A donor in a parabolic wire and a parallel magnetic field

The confinement has ω_x = 0.5 and ω_y = 2, and B = 1 lies along z. In effective atomic units and without spin, H = ½(p + A)² + 0.125x² + 2y² − 1/r, with A = (−0.8y, 0.2x, 0). Enclose E, the lowest level with even parity under (x, y) → (−x, −y) and even parity under z → −z, in the 3D continuum.

Bounds, including intermediate ones, are rounded outwards (lower ones down, upper ones up), and each ε up to which W ≥ 0 is proved is rounded down. Gaps and percentages come from the printed numbers.

Expanded, H = H₀ − 1/r with H₀ = ½p² + 0.145x² + 2.32y² + 0.2x p_y − 0.8y p_x. Its normal modes have Ω⁴ − 5.25Ω² + 1 = 0, or Ω = 0.4449 and 2.248, and motion along z is free. So its spectrum in the sector starts at E₀ ≈ 1.346.

By the diamagnetic inequality, 0.325(p + A)² − 1/r ≥ −0.5/0.65. The rest of H is at least 0.759, so E ≥ −0.011. Giving 0.325p² to the attraction puts its level n = 1 at −0.5/0.65. Then H₀ − 0.325p² has Ω⁴ − 2.0455Ω² + 0.06052 = 0, or Ω = 0.1733 and 1.420, so it's at least 0.796. Together, E ≥ 0.026. From above, the trial function e^(−λr) with nℓ, m = 1s, 0 has ⟨H⟩ = 0.5λ² − λ + 2.465/λ², and λ = 1.8 gives E ≤ 0.581.

To prove E ≥ ε, show that H − ε has no negative eigenvalue. For a share t of the kinetic energy, write H − ε = [t(p² + λ²)/2 − 1/r] + W. The bracket is diagonal in the Sturmians, which are Coulomb functions with the common exponent λ and ⟨1/r⟩ = 1. Its entries are tλn − 1, with n = radial nodes + ℓ + 1, so only the first few are negative. If W ≥ 0, then W ≥ WP(PWP)⁻¹PW for any projector P (Aronszajn), and with P on a few Sturmians that leaves a finite matrix. For one function φ, with w = ⟨s, Wφ⟩ on each Sturmian s, the determinant changes sign, so that one negative eigenvalue is lifted, if ⟨φ, Wφ⟩ + Σw²/(tλn − 1) < 0. Sturmians left out of a table have w = 0.

Take t = 0.365, λ = 2.2 and ε = 0.185. Then H₀ − 0.1825p² has Ω⁴ − 3.4506Ω² + 0.33247 = 0, or Ω = 0.31497 and 1.8307, so it's at least 1.0728. That is at least ε + tλ²/2 = 1.0683, so W ≥ 0. For the single Sturmian φ with nℓ, m = 1s, 0,
  Wφ = [1.397/r − 2.605 + 0.145x² + 2.32y² + 0.2x p_y − 0.8y p_x]φ.
The table has each operator's element between s and φ at λ = 1. By scaling, w is their sum with the weights −2.605/2.2 ≈ −1.1841, 0.145/2.2³ ≈ 0.013618, 2.32/2.2³ ≈ 0.21788, 0.2/2.2 ≈ 0.090909 and −0.8/2.2 ≈ −0.36364, plus 1.397 for s = φ.
s (nℓ, m) | overlap | x² | y² | x p_y | y p_x | w | tλn − 1 | w²/(tλn − 1)
1s, 0 | 1 | 1 | 1 | 0 | 0 | 0.44440 | −0.197 | −1.0025
2s, 0 | −√2/2 | −3√2/2 | −3√2/2 | 0 | 0 | 0.34620 | 0.606 | 0.19778
3s, 0 | 0 | √3 | √3 | 0 | 0 | 0.40097 | 1.409 | 0.11411
3d, 2 | 0 | 3/2 | −3/2 | 1/2 | 1/2 | −0.44276 | 1.409 | 0.13913
3d, 0 | 0 | −√6/2 | −√6/2 | 0 | 0 | −0.28353 | 1.409 | 0.057054
3d, −2 | 0 | 3/2 | −3/2 | −1/2 | −1/2 | −0.17003 | 1.409 | 0.020518
4s, 0 | 0 | −1/2 | −1/2 | 0 | 0 | −0.11575 | 2.212 | 0.0060570
4d, 2 | 0 | −√6/4 | √6/4 | 0 | 0 | 0.12508 | 2.212 | 0.0070728
4d, 0 | 0 | 1/2 | 1/2 | 0 | 0 | 0.11575 | 2.212 | 0.0060570
4d, −2 | 0 | −√6/4 | √6/4 | 0 | 0 | 0.12508 | 2.212 | 0.0070728
The last column and ⟨φ, Wφ⟩ = 0.44440 add up to −0.0032 < 0. That lifts the bracket's only negative entry, so E ≥ 0.185.

Now P takes all Sturmians with n ≤ N. The upper bound is Rayleigh–Ritz's in the same shells, with its own λ, and both are checked in interval arithmetic.
N | functions | λ | t | lower | upper | gap/binding | seconds, given λ
1 | 1 | 2.2 | 0.365 | 0.186 | 0.59 | 0.38 | 0.03
2 | 2 | 1.7 | 0.5 | 0.221 | 0.48 | 0.24 | 0.03
3 | 6 | 2.5 | 0.28 | 0.249 | 0.323 | 0.070 | 0.03
5 | 19 | 3 | 0.205 | 0.2761 | 0.2914 | 0.014 | 0.06
7 | 44 | 3 | 0.203 | 0.2837 | 0.28674 | 0.0029 | 0.09
10 | 110 | 3 | 0.2 | 0.28560 | 0.28605 | 4.2e-4 | 0.1
14 | 280 | 4 | 0.12 | 0.285884 | 0.2859139 | 2.8e-5 | 0.4
17 | 489 | 4 | 0.12 | 0.2859061 | 0.2859085 | 2.3e-6 | 1
With E₀ ≈ 1.346291202, the binding energy obeys 1.0603827 ≤ E₀ − E ≤ 1.0603852, and relative gaps use its lower end. The earlier lower bounds fall short of the best upper one by 28% (diamagnetic inequality), 25% (shared kinetic energy) and 9.5% (one-function projection). For a host like GaAs (mass 0.067, permittivity 12.5) the energy unit is 11.7 meV, so this level lies about 12.4 meV below E₀ at 6.75 T.

Keeping only the lowest angular momenta, at N = 14 and the same λ, with t searched afresh:
max ℓ | its weight in ψ at N = 17 (uncertified) | lower | upper
0 | 0.9424 | 0.18 | 0.46
2 | 0.0526 | 0.264 | 0.309
4 | 0.0044 | 0.2807 | 0.2895
6 | 4.8e-4 | 0.2847 | 0.28654
8 | 6.5e-5 | 0.28561 | 0.28603

At N = 14 and λ = 4, a small t leaves more Sturmians with tλn < 1, and a large t makes W ≥ 0 fail sooner:
t | 1/(tλ) | W ≥ 0 is proved up to ε = | lower
0.01 | 25.0 | 1.259 | none found
0.03 | 8.33 | 1.085 | 0.28555
0.07 | 3.57 | 0.738 | 0.285834
0.12 | 2.08 | 0.302 | 0.285884
0.23 | 1.09 | −0.659 | −0.659

The best Ritz function's moments (uncertified), with the first trial's in brackets, are ⟨1/r⟩ ≈ 1.49 (1.80), ⟨x²⟩ ≈ 0.420 (0.309), ⟨y²⟩ ≈ 0.198 (0.309), ⟨z²⟩ ≈ 0.555 (0.309) and ⟨L_z⟩ ≈ 0.0256 (0).

Other levels, bounded the same way:
sector | level | lower | upper | level − E ≥ | ≤
odd m, even in z | 1 | 1.2511 | 1.2525 | 0.9651 | 0.9666

The sector's lowest level of H + gy² is concave in g, and its slope is the mean ⟨y²⟩. So the chords between lower bounds at ±g and E ≤ 0.2859085 enclose that mean.
g | lower at g | lower at −g | mean ≥ | ≤
0.04 | 0.2937774 | 0.2779746 | 0.1967 | 0.1984
0.004 | 0.2866959 | 0.2851157 | 0.1968 | 0.1982
0.0004 | 0.2859851 | 0.2858271 | 0.191 | 0.204